Bounds on BH₃⁶⁺ (line with spacings R, 2R/3 and R, R = 1.25 bohr) carried over from other molecules

Two electrons move in the continuum around fixed nuclei: B, H(1), H(2) and H(3) lie on a line in that order, with spacings R, 2R/3 and R, where R = 1.25. In atomic units Ĥ = h₁ + h₂ + 1/r₁₂, with h = −∇²/2 − 5/r_B − 1/r_H(1) − 1/r_H(2) − 1/r_H(3). Energies omit the nuclear repulsion, 1/0.8333 + 1/1.25 + 5/1.25 + 1/2.0833 + 5/2.0833 + 5/3.3333 ≈ 10.380. The point group is C∞v, of whose rotations about the z axis only multiples of 45° are used to sort the states. How well do certified results for other charges and sizes bound the energy E of its lowest singlet and triplet, with no new integral?

Bounds are rounded outwards (lower ones down, upper ones up), with L/κ and its weighted sum rounded down. Percentages come from the printed numbers.

Let another molecule have the certified lower bound L, and fit on some of these centres when enlarged κ times. Scaling gives κT − ΣZ/r + 1/r₁₂ ≥ L/κ with its charges Z, where T is the kinetic energy. From a library of solved molecules of comparable charge and size, a linear program picks some, with weights w that use no more repulsion than Ĥ has (Σw ≤ 1), and leave a share t = 1 − Σwκ ≥ 0 of T. If charges totalling z are missing once w is rounded down, they and tT are bounded like a hydrogenic atom, which costs z²/t for singlets and 5z²/(8t) for triplets. Then E is at least Σ wL/κ less that cost. Each row names a molecule, its charges and the centres that it is put on, and κ is the first two centres' distance here over that in the molecule (rounded up if irrational). The linear program is run with molecules of up to two, three and then four centres, and a run is left out if it closes under a tenth of the remaining gap to the direct upper bound below.

singlets of diatomics | L | κ | Z at B | Z at H(1) | Z at H(2) | Z at H(3) | L/κ | w
LiHe³⁺ (3, 2) on B, H(1) | −8.896 | 1.25/2.5 = 0.5 | 3 | 2 | 0 | 0 | −17.792 | 1/14
BLi⁶⁺ (5, 3) on B, H(2) | −24.434 | 2.083333/2.5 ≈ 5/6 | 5 | 0 | 3 | 0 | −29.321 | 1/3
BLi⁶⁺ (5, 3) on B, H(3) | −24.434 | 3.333333/2.5 ≈ 4/3 | 5 | 0 | 0 | 3 | −18.326 | 13/42
BBe⁷⁺ (5, 4) on B, H(1) | −27.413 | 1.25/1.5 = 5/6 | 5 | 4 | 0 | 0 | −32.896 | 3/14
NH⁶⁺ (7, 1) on B, H(3) | −45.582 | 3.333333/2.5 ≈ 4/3 | 7 | 0 | 0 | 1 | −34.187 | 1/14
weighted sum |  | 1 | 5 | 1 | 1 | 1 | −26.2080 | 1

No charge is missing, so E ≥ −26.2080. From above, the library's best singlet trial function for this shape, that of CH₃⁷⁺ (6, 1, 1, 1) on B, H(1), H(2), H(3), with κ = 1.25, has T ≤ 32.371, 1/r₁₂ ≤ 3.436 and Σ1/r ≥ 11.366 at B, 2.016 at H(1), 1.205 at H(2) and 0.752 at H(3), so E ≤ 32.371/1.25² + (3.436 − 5·11.366 − 2.016 − 1.205 − 0.752)/1.25 ≤ −25.176.

triplets of diatomics | L | κ | Z at B | Z at H(1) | Z at H(2) | Z at H(3) | L/κ | w
BLi⁶⁺ (5, 3) on B, H(1) | −21.731 | 1.25/1.5 = 5/6 | 5 | 3 | 0 | 0 | −26.078 | 1/3
BLi⁶⁺ (5, 3) on B, H(2) | −19.815 | 2.083333/2.5 ≈ 5/6 | 5 | 0 | 3 | 0 | −23.778 | 1/3
BLi⁶⁺ (5, 3) on B, H(3) | −19.815 | 3.333333/2.5 ≈ 4/3 | 5 | 0 | 0 | 3 | −14.862 | 1/3
weighted sum |  | 1 | 5 | 1 | 1 | 1 | −21.5727 | 1

No charge is missing, so E ≥ −21.5727.

triplets of up to three centres | L | κ | Z at B | Z at H(1) | Z at H(2) | Z at H(3) | L/κ | w
BHeH⁶⁺ (1, 2, 5) on H(2), H(1), B | −19.874 | 0.833333/1 ≈ 5/6 | 5 | 2 | 1 | 0 | −23.849 | 1/3
BHeH⁶⁺ (2, 1, 5) on H(2), H(1), B | −18.923 | 0.833333/1 ≈ 5/6 | 5 | 1 | 2 | 0 | −22.708 | 1/3
BLi⁶⁺ (5, 3) on B, H(3) | −19.815 | 3.333333/2.5 ≈ 4/3 | 5 | 0 | 0 | 3 | −14.862 | 1/3
weighted sum |  | 1 | 5 | 1 | 1 | 1 | −20.4730 | 1

No charge is missing, so E ≥ −20.4730. From above, the library's best triplet trial function for this shape, that of CH₃⁷⁺ (6, 1, 1, 1) on B, H(1), H(2), H(3), with κ = 1.25, has T ≤ 21.273, 1/r₁₂ ≤ 1.051 and Σ1/r ≥ 7.177 at B, 2.898 at H(1), 1.815 at H(2) and 0.946 at H(3), so E ≤ 21.273/1.25² + (1.051 − 5·7.177 − 2.898 − 1.815 − 0.946)/1.25 ≤ −18.779.

Solving this system directly shows the losses. In brackets is each bound's distance from the direct upper bound, relative to the ionization energy (the ion's ground energy, from a separate trial function, less this level's upper bound: −14.084 + 25.201 = 11.117 for ¹Σ⁺, −14.084 + 18.827 = 4.743 for ³Σ⁺):

spin | direct enclosure | direct, without electron repulsion | carried lower bounds | carried upper bound
singlet | [−25.2013275, −25.2013137] | −28.174 (27%) | −26.2080 (9.1%) | −25.176 (0.23%)
triplet | [−18.827363, −18.827066] | −19.710 (19%) | −21.5727 (58%), −20.4730 (35%) | −18.779 (1.0%)

The carried bounds alone put the triplet at least 4.7030 above the singlet.